Critical couplings of the finite-range well (1 − r²)²/r, from Birman–Schwinger traces

In the continuum in three dimensions, H = −∇² − g v(r) (ħ = 1, mass ½), with v(r) = (1 − r²)²/r for r < 1 and v = 0 beyond. Bound states with ℓ = 3 appear at couplings g₁ < g₂ < …. Bound the first two from the sums Tₙ = Σⱼ gⱼ⁻ⁿ, then repeat for ℓ = 4 and for ℓ = 5.

Bounds are rounded outwards (lower ones down, upper ones up). Percentages come from the printed numbers.

At zero energy the radial function is r³f, with f″ + 8f′/r = −g v f and f(0) = 1. It joins 1/r⁴ at r = 1 when the Jost function D(g) = f(1) + f′(1)/7 vanishes. In f = Σ(−g)ⁿfₙ, with f₀ = 1, the step from v fₙ to fₙ₊₁ turns r^p into r^(p+2)/((p + 2)(p + 9)). With D = Σ(−g)ⁿdₙ, so that dₙ₊₁ = ∫₀¹ r v fₙ dr/7:

v f₀ = 1/r − 2r + r³
f₁ = r/8 − r³/15 + r⁵/60
d₁ = 1/7 − 2/21 + 1/35 = 8/105 ≈ 0.07619048
v f₁ = 1/8 − 19r²/60 + 11r⁴/40 − r⁶/10 + r⁸/60
f₂ = r²/144 − 19r⁴/2640 + 11r⁶/3120 − r⁸/1200 + r¹⁰/10200
d₂ = 1/112 − 19/1680 + 11/1680 − 1/560 + 1/4200 = 11/4200 ≈ 0.002619048
v f₂ = r/144 − 167r³/7920 + 32r⁵/1287 − 647r⁷/42900 + 1403r⁹/265200 − 7r¹¹/6800 + r¹³/10200
f₃ = r³/4320 − 167r⁵/475200 + 16r⁷/63063 − 647r⁹/6177600 + 1403r¹¹/52509600 − 7r¹³/1768000 + r¹⁵/3366000
d₃ = 813/14889875 ≈ 0.00005460086
d₄ ≈ 7.822164×10⁻⁷, d₅ ≈ 8.265780×10⁻⁹, d₆ ≈ 6.748449×10⁻¹¹

Decimals are shown rounded, and later steps use unrounded values. D is the determinant Π(1 − g/gⱼ) of a positive kernel, so T₁ = d₁, T₂ = d₁T₁ − 2d₂, and so on by Newton's identities:

T₂ = 64/11025 − 11/2100 = 1/1764 ≈ 0.0005668934
T₃ = 2/46305 − 11/55125 + 2439/14889875 = 4192/562837275 ≈ 7.447979×10⁻⁶
T₄ ≈ 5.6746504×10⁻⁷ − 1.48472087×10⁻⁶ + 4.16006562×10⁻⁶ − 3.12886541×10⁻⁶ ≈ 1.139444×10⁻⁷
T₅ ≈ 1.859198×10⁻⁹, T₆ ≈ 3.132693×10⁻¹¹

Positivity means Tₙ^(−1/n) < g₁ < Tₙ₋₁/Tₙ. By Bonferroni's inequalities, the first zero of D cut off at order n is a lower bound for odd n and an upper one for even n. A validated node count gives 56.908 < g₁ < 56.909, and brackets give each printed bound's relative error, from the middle of that interval.

n | Tₙ^(−1/n) | Tₙ₋₁/Tₙ | zero at order n
1 | 13.1 (77%) | none | 13.1 (77%)
2 | 42.0 (26%) | 134.4 (136%) | none
3 | 51.2 (10%) | 76.2 (34%) | 22.2 (61%)
4 | 54.4 (4.4%) | 65.4 (15%) | none
5 | 55.7 (2.1%) | 61.3 (7.7%) | 31.8 (44%)
6 | 56.32 (1.0%) | 59.4 (4.4%) | none

Four traces also define a 2×2 Ritz problem, (T₁ − gT₂)(T₃ − gT₄) = (T₂ − gT₃)², or g² − 488.8510g + 26978.59 = 0. Its roots G₁ ≈ 63.414 and G₂ ≈ 425.44 give g₁ ≤ 63.5, 1.3 times closer than T₃/T₄, and g₂ ≤ 426. Taking G₂⁻⁴ ≈ 3.05×10⁻¹¹ out of T₄ raises that trace's bound from 54.4285 to g₁ ≥ 54.4321, which removes 0.15% of its error. Taking G₁⁻⁴ ≈ 6.1839×10⁻⁸ out of T₄ gives g₂ ≥ 66.1, which is 28% below the node count's g₂ ≈ 91.693.

For ℓ = 4, the divisor is (p + 2)(p + 11) and D = f(1) + f′(1)/9:
v f₀ = 1/r − 2r + r³
f₁ = r/10 − r³/18 + r⁵/70
d₁ = 1/9 − 2/27 + 1/45 = 8/135 ≈ 0.05925926
v f₁ = 1/10 − 23r²/90 + 71r⁴/315 − 53r⁶/630 + r⁸/70
f₂ = r²/220 − 23r⁴/4680 + 71r⁶/28350 − 53r⁸/85680 + r¹⁰/13300
d₂ = 1/180 − 23/3240 + 71/17010 − 53/45360 + 1/6300 = 1103/680400 ≈ 0.001621105
d₃ ≈ 0.00002742813, d₄ ≈ 3.243224×10⁻⁷
T₂ = 64/18225 − 1103/340200 = 11/40824 ≈ 0.0002694493
T₃ = 11/688905 − 1103/11481750 + 101821813/1237437951750 ≈ 2.186252×10⁻⁶
T₄ ≈ 1.2955567×10⁻⁷ − 4.3680574×10⁻⁷ + 1.62537044×10⁻⁶ − 1.29728948×10⁻⁶ ≈ 2.083089×10⁻⁸
Then g² − 774.5563g + 68356.46 = 0, so 83.2 ≤ g₁ ≤ 101.6 and, from T₄, 96 ≤ g₂ ≤ 673.

For ℓ = 5, the divisor is (p + 2)(p + 13) and D = f(1) + f′(1)/11:
v f₀ = 1/r − 2r + r³
f₁ = r/12 − r³/21 + r⁵/80
d₁ = 1/11 − 2/33 + 1/55 = 8/165 ≈ 0.04848485
v f₁ = 1/12 − 3r²/14 + 107r⁴/560 − 61r⁶/840 + r⁸/80
f₂ = r²/312 − r⁴/280 + 107r⁶/57120 − 61r⁸/127680 + r¹⁰/16800
d₂ = 1/264 − 3/616 + 107/36960 − 61/73920 + 1/8800 = 37/33600 ≈ 0.001101190
d₃ ≈ 0.00001567040, d₄ ≈ 1.576508×10⁻⁷
T₂ = 64/27225 − 37/16800 = 181/1219680 ≈ 0.0001483996
T₃ = 181/25155900 − 37/693000 + 10533461/224062839000 ≈ 8.152691×10⁻⁷
T₄ ≈ 3.95282001×10⁻⁸ − 1.634162044×10⁻⁷ + 7.597768300×10⁻⁷ − 6.306030454×10⁻⁷ ≈ 5.285780×10⁻⁹
Then g² − 1129.868g + 146193.5 = 0, so 117 ≤ g₁ ≤ 150 and, from T₄, 132 ≤ g₂ ≤ 981.

In these two cases node counts give g₁ ≈ 88.826 and 127.71, and g₂ ≈ 131.52 and 178.28, so g₂/g₁ goes from 1.61 to 1.48 and 1.40. Bargmann's 1/T₁ now falls short of g₁ by 81% and 84%, and T₂^(−1/2) by 31% and 36%. These intervals don't order the second ℓ = 3 level and the first ℓ = 5 level, which the node count puts at g ≈ 91.693 and 127.71.